Certified correlations of the spin-½ XXZ two-leg ladder

Each cell n ∈ ℤ has spins aₙ and bₙ of length ½ (ħ = 1), and

H = Σₙ [aˣₙaˣₙ₊₁ + aʸₙaʸₙ₊₁ + bˣₙbˣₙ₊₁ + bʸₙbʸₙ₊₁ + 0.5 (aᶻₙaᶻₙ₊₁ + bᶻₙbᶻₙ₊₁) − 2 (aˣₙbˣₙ + aʸₙbʸₙ) − aᶻₙbᶻₙ].

Bound the mean of O = bᶻₙaᶻₙ₊₁, averaged over n, in every ground state, and then other correlations.

Bounds are rounded outwards (lower ones down, upper ones up). Widths come from the printed bounds.

The spectrum of O runs from −0.25 to 0.25. A matrix-product state of bond dimension χ = 48 has energy at most U = −1.171 per cell. A ground state of H is a trial state for H + tΣₙO, so if that operator's energy is at least L(t), then t⟨O⟩ ≥ L(t) − U.

For t = 2, that operator is the sum of the translates of

K = −0.08 (aˣ₁aˣ₂ + aʸ₁aʸ₂) + 1.08 (aˣ₂aˣ₃ + aʸ₂aʸ₃) + bˣ₁bˣ₂ + bʸ₁bʸ₂ + 1.33 aᶻ₁aᶻ₂ − 0.83 aᶻ₂aᶻ₃ + 0.5 bᶻ₁bᶻ₂ − 1.775 (aˣ₁bˣ₁ + aʸ₁bʸ₁) − 0.225 (aˣ₂bˣ₂ + aʸ₂bʸ₂) − 1.3 aᶻ₁bᶻ₁ + 0.3 aᶻ₂bᶻ₂ + 1.13 bᶻ₁aᶻ₂ + 0.87 bᶻ₂aᶻ₃.

The sectors of K begin at −1.4451 for total Sᶻ = ±½, −0.831 for ±3/2 and 0.5 for ±5/2. So ⟨O⟩ ≥ (−1.446 + 1.171)/2 ≥ −0.138.

For t = −2, take

K = −0.19 (aˣ₁aˣ₂ + aʸ₁aʸ₂) + 1.19 (aˣ₂aˣ₃ + aʸ₂aʸ₃) + bˣ₁bˣ₂ + bʸ₁bʸ₂ + 1.315 aᶻ₁aᶻ₂ − 0.815 aᶻ₂aᶻ₃ + 0.5 bᶻ₁bᶻ₂ − 0.45 (aˣ₁bˣ₁ + aʸ₁bʸ₁) − 1.55 (aˣ₂bˣ₂ + aʸ₂bʸ₂) − 0.02 aᶻ₁bᶻ₁ − 0.98 aᶻ₂bᶻ₂ − 0.85 bᶻ₁aᶻ₂ − 1.15 bᶻ₂aᶻ₃.

The sectors of K begin at −1.356 for total Sᶻ = ±½, −1.217 for ±3/2 and −0.5 for ±5/2. So ⟨O⟩ ≤ (−1.356 + 1.171)/(−2) ≤ 0.093.

Averaged over translations, any state's density matrix on the consecutive sites a₁, b₁, a₂, b₂, a₃, b₃, a₄, b₄ (written a₁…b₄) has equal marginals on its first and last six spins. Minimizing the energy over all such matrices, at round values of t picked with hindsight from the optimization below, gives:

t | L(t) | ⟨O⟩
−5 | −1.617 | ≤ 0.090
−2 | −1.257 | ≤ 0.043
−1 | −1.217 | ≤ 0.046
0.5 | −1.228 | ≥ −0.114
1 | −1.252 | ≥ −0.081
2 | −1.337 | ≥ −0.083

With t optimized for each side, and shown rounded, the interval closes as follows. Each row rests on separate certificates, which are not printed. Widths are fractions of the operator's spectral range.

best cluster tried of each length, by L(0) | L(0) | best t (lower, upper) | ⟨O⟩ | width | time
a₁…b₂ | −1.50001 | 5.0, −4.3 | −0.192 to 0.145 | 67% | 0.08 s
a₁…a₃ | −1.318 | 2.6, −2.7 | −0.133 to 0.083 | 43% | 0.1 s
b₁…a₄ | −1.246 | 1.86, −1.65 | −0.112 to 0.043 | 31% | 0.2 s
a₁…a₄ | −1.215 | 1.37, −1.5 | −0.078 to 0.041 | 24% | 0.2 s
a₁…b₄ | −1.215 | 1.37, −1.5 | −0.078 to 0.041 | 24% | 0.5 s

Without any U, a₁…b₄ allows −0.25 to 0.25; with U = −0.99999 (χ = 1), −0.158 to 0.113; with U = −1.103 (χ = 2), −0.117 to 0.076; with U = −1.1633 (χ = 4), −0.083 to 0.046.

The same method bounds other means. The last two columns, from the density matrix that gives L(0) and from the trial state, are uncertified.

operator | spectral range | proved on a₁…b₄ | width | at L(0) | trial state
aˣₙaˣₙ₊₁ + aʸₙaʸₙ₊₁ | 1 | −0.334 to −0.248 | 8.6% | −0.306 | −0.284
aᶻₙaᶻₙ₊₁ | 0.5 | −0.135 to −0.029 | 21% | −0.079 | −0.067
aˣₙbˣₙ + aʸₙbʸₙ | 1 | 0.195 to 0.378 | 18% | 0.291 | 0.299
aᶻₙbᶻₙ | 0.5 | −0.140 to 0.027 | 33% | −0.058 | −0.064
bᶻₙaᶻₙ₊₁ | 0.5 | −0.078 to 0.041 | 24% | −0.017 | −0.011
bˣₙaˣₙ₊₁ + bʸₙaʸₙ₊₁ | 1 | −0.308 to −0.179 | 13% | −0.248 | −0.236
bᶻₙaᶻₙ₊₂ | 0.5 | −0.065 to 0.056 | 24% | −0.007 | −0.004
bˣₙaˣₙ₊₂ + bʸₙaʸₙ₊₂ | 1 | 0.125 to 0.296 | 17% | 0.227 | 0.189
aᶻₙaᶻₙ₊₂ | 0.5 | −0.074 to 0.089 | 33% | 0.007 | 0.003

The signs of ⟨aᶻₙbᶻₙ⟩, ⟨bᶻₙaᶻₙ₊₁⟩, ⟨bᶻₙaᶻₙ₊₂⟩ and ⟨aᶻₙaᶻₙ₊₂⟩ stay open.